Boundary terms in a cluster bound for the extended Hubbard model of poly(2,5-furylene ketone)

An infinite chain of C5H2O2 units is modelled by one π orbital on each of the sites A, B, C, D, F (carbon); E (two-coordinate oxygen); G (carbonyl oxygen). Each cell's bonds, with the far end's cell offset in brackets, are of five types:
  α: A–B, C–D, with t = 2.6
  β: F–G, with t = 2.6
  γ: B–C, with t = 2.2
  δ: D–F, F–A(1), with t = 2.2
  ζ: A–E, D–E, with t = 1.8
Coordination numbers are 3 for A, D and F, 2 for B, C and E, and 1 for G.

  H = Σ_bonds [−t T_ij + V q_i q_j] + Σ_sites [(U/2) q_i² + ε q_i],

with T_ij = Σ_σ (c†_iσ c_jσ + h.c.) and q_i = n_i − Z_i. Here V = 1.5 and U = 6; ε = 0, Z = 1 on A, B, C, D and F; ε = −2, Z = 2 on E; ε = −2.4, Z = 1 on G. Energies are in eV. There are n = 8/7 electrons per site, or 8 per cell, and e is the ground-state energy per site.

Take the cluster B0 C0 D0 E0 F0 G0, with sites numbered 1 to 6 in that order. Sites are named by position, so B1 is site B of cell 1. Which equalities between the means of equivalent operators raise its lower bound on e most, starting from equal weights?

Bounds are rounded outwards (lower ones down, upper ones up). Gaps and percentages come from the printed numbers.

Averaging a ground state over the lattice's symmetries keeps its energy and gives equivalent terms equal means. The equivalent sites are A ~ D and B ~ C. So if a cluster operator h has the same total coefficient, for each type of term, as one cell of H − μ Σ q_i, then 7e = ⟨h⟩, which is at least the lowest level λ of h over all sectors of particle number and Sᶻ. Each bound has its own best μ, and a cluster's means refer to a mixture of the lowest states of h with the right density. The cluster has the bonds α 23, β 56, γ 12, δ 35, ζ 34. Equal weights give
  h = −5.2 T_23 − 2.6 T_56 − 2.2 T_12 − 4.4 T_35 − 3.6 T_34 + 6 q_3² + 3(q_1² + q_2² + q_4² + q_5² + q_6²) + 3(q_2 q_3 + q_3 q_4 + q_3 q_5) + 1.5(q_1 q_2 + q_5 q_6) − 2 q_4 − 2.4 q_6 − μ[(q_1 + q_2 + q_4 + q_5 + q_6) + 2 q_3],
and e ≥ −2.2163 at μ ≈ −0.23. The largest sector has 400 states. Some of the means that should agree are (uncertified)
  q_1² 0.151, q_2² 0.399;
  q_1 −0.010, q_2 0.005.

Upper bounds come from trial states. Uncorrelated sites, filled at random so as to minimize just the on-site terms, have energy 0. A Hartree–Fock state with no appreciable local spins and about equal densities on equivalent sites gives e ≤ −1.8449. Matrix-product states of bond dimension 16, 40 and 100 give e ≤ −1.9782, −1.9856 and −1.9858. A gap is the distance from a lower bound to −1.9858, relative to the energy 1.9858 gained over the uncorrelated sites.

If operators O₁ and O₂ are equivalent in the lattice, a multiple of O₁ − O₂ may be added to h, and the best one forces ⟨O₁⟩ = ⟨O₂⟩. We write S_i for the spin at i, X_ij = Σ_σ (c†_iσ c_jσ + h.c.)(n_i,−σ − ½), Y_ij = Σ_σ (c†_iσ c_jσ + h.c.)(n_i,−σ − n_j,−σ)², S_ij = ½ c†_i σ c_j + h.c. (σ being the Pauli matrices) and R_kij = c†_k↑ c†_k↓ (c_i↓ c_j↑ + c_j↓ c_i↑) + h.c. For the five types of operator whose means disagree most, among simple ones on up to three orbitals, imposing just the most violated relation gives
  T_14 − T_24, with mean 0.304: e ≥ −2.2061;
  Y_14 − Y_24, with mean 0.248: e ≥ −2.1923;
  q_2² − q_1², with mean 0.248: e ≥ −2.1479;
  X_41 − X_42, with mean 0.136: e ≥ −2.2076;
  X_24 − X_14, with mean 0.091: e ≥ −2.2066.
Each step below makes such trials and keeps the best, reoptimizing all coefficients. An arrow is a translation, and ~ another symmetry.
step | O₁ | O₂ | their sites | ⟨O₁⟩, ⟨O₂⟩ before | both after | lower bound | its rise as a share of the starting gap
1 | q_2² | q_1² | C0 ~ B0 | 0.399, 0.151 | 0.357 | −2.1479 | 30%
2 | Y_14 | Y_24 | B0 E0 ~ C0 E0 | −0.059, −0.178 | −0.130 | −2.1436 | 1.9%
3 | T_24 | T_14 | C0 E0 ~ B0 E0 | −0.260, −0.341 | −0.291 | −2.1416 | 0.9%
4 | q_2 | q_1 | C0 ~ B0 | 0.029, −0.119 | −0.017 | −2.1374 | 1.8%
5 | q_1 q_4² | q_2 q_4² | B0 E0 ~ C0 E0 | 0.017, 0.005 | 0.010 | −2.1368 | 0.3%
6 | X_12 | X_21 | B0 C0 ~ C0 B0 | −0.007, −0.022 | −0.015 | −2.1367 | 0.04%
7 | S_1·S_24 | S_2·S_14 | B0 C0 E0 ~ C0 B0 E0 | 0.089, 0.086 | 0.088 | −2.1366 | 0.04%
8 | R_124 | R_214 | B0 C0 E0 ~ C0 B0 E0 | −0.066, −0.071 | −0.069 | −2.1365 | 0.04%

Steps 2, 3, 5, 6, 7 and 8 bring in operators that h did not contain. Rounded to three decimals, the final certificate, at μ = −0.167, adds to h
  2.715(q_2² − q_1²) + 1.267(Y_14 − Y_24) + 0.341(T_24 − T_14) + 0.766(q_2 − q_1) + 1.009(q_1 q_4² − q_2 q_4²) + 0.256(X_12 − X_21) + 0.468(S_1·S_24 − S_2·S_14) + 0.303(R_124 − R_214).
With 0, 1, 2, … electrons the lowest levels are about 50.06, 27.02, 9.78, 1.35, −5.96, −10.96, −14.956, −14.955, −14.955, −11.93, −6.22, 6.96, 25.60. The proved minimum gives e ≥ −14.9557/7 ≥ −2.1366. A separate certificate, not shown, has less rounded coefficients, and its own minimum over all particle numbers gives −2.1365.

Optimizing the weights of H's terms imposes 2 relations and gives −2.1466. Whole families, with P_ij = c†_i↑ c†_i↓ c_j↓ c_j↑ + h.c., add to that:
family | more relations | lower bound | share of that gap closed
+ X_ij | 3 | −2.1378 | 5.5%
+ S_i·S_j | 1 | −2.1412 | 3.4%
+ Y_ij | 1 | −2.1418 | 3.0%
+ q_i q_j² | 3 | −2.1435 | 1.9%
+ q_i² q_j² | 1 | −2.1444 | 1.4%
+ S_k·S_ij | 1 | −2.1444 | 1.4%
+ q_i q_j | 1 | −2.1445 | 1.3%
+ q_k S_i·S_j | 1 | −2.1456 | 0.6%
+ P_ij | 1 | −2.1458 | 0.5%
+ T_ij | 1 | −2.1460 | 0.4%
+ q_k T_ij | 1 | −2.1463 | 0.2%
+ q_k² T_ij | 1 | −2.1465 | 0.1%
+ the families on up to two orbitals together | 12 | −2.1364 | 6.3%
+ the families on up to three orbitals together | 18 | −2.1360 | 6.6%
The first eight families' largest mismatches at the optimized weights are X_24 0.012 against X_14 −0.071; S_1·S_4 0.009 against S_2·S_4 −0.017; Y_14 −0.055 against Y_24 −0.178; q_1 q_4² 0.033 against q_2 q_4² 0.003; q_1² q_4² 0.064 against q_2² q_4² 0.050; S_2·S_14 0.110 against S_1·S_24 0.058; q_2 q_4 −0.003 against q_1 q_4 −0.031; q_1 S_2·S_4 0.007 against q_2 S_1·S_4 0.004.
The families q_k² S_i·S_j and R_kij, with two relations in all, gain next to nothing alone and have no row. The last row took 0.6 s from a warm start, and the eight chosen relations reach 99.4% of its gain over their starting point.

The gap 0.1502 of the best bound splits among the terms of H by the difference of their uncertified means:
term | coefficient per site | mean in the bound | in the best trial state | part of the gap
q_i² on A and D | 6/7 | 0.3984 | 0.3740 | −0.021
q_i² on B and C | 6/7 | 0.36468 | 0.36471 | 0.00003
q_i² on E | 3/7 | 0.1354 | 0.1615 | 0.011
q_i on E | −2/7 | −0.1310 | −0.1547 | 0.007
q_i² on F | 3/7 | 0.4182 | 0.4049 | −0.006
q_i² on G | 3/7 | 0.3513 | 0.3887 | 0.016
q_i on G | −12/35 | 0.2482 | 0.2586 | −0.004
T_ij on α bonds | −26/35 | 1.2756 | 1.5237 | −0.184
q_i q_j on α bonds | 3/7 | −0.1743 | −0.2274 | −0.023
T_ij on β bonds | −13/35 | 1.3344 | 1.6012 | −0.099
q_i q_j on β bonds | 3/14 | −0.2132 | −0.2945 | −0.017
T_ij on γ bonds | −11/35 | 1.2660 | 0.9097 | 0.112
q_i q_j on γ bonds | 3/14 | −0.1772 | −0.1090 | 0.015
T_ij on δ bonds | −22/35 | 1.1253 | 0.6634 | 0.290
q_i q_j on δ bonds | 3/7 | −0.1610 | −0.0769 | 0.036
T_ij on ζ bonds | −18/35 | 0.6431 | 0.6070 | 0.019
q_i q_j on ζ bonds | 3/7 | −0.0555 | −0.0591 | −0.002

Result: −2.1360 ≤ e ≤ −1.9858 eV, a gap of 7.6%. The lower bound comes from adding the families on up to three orbitals together, by a separate certificate that is not shown. The best mean-field energy found, −1.8449, is too high by 0.1409 to 0.2911.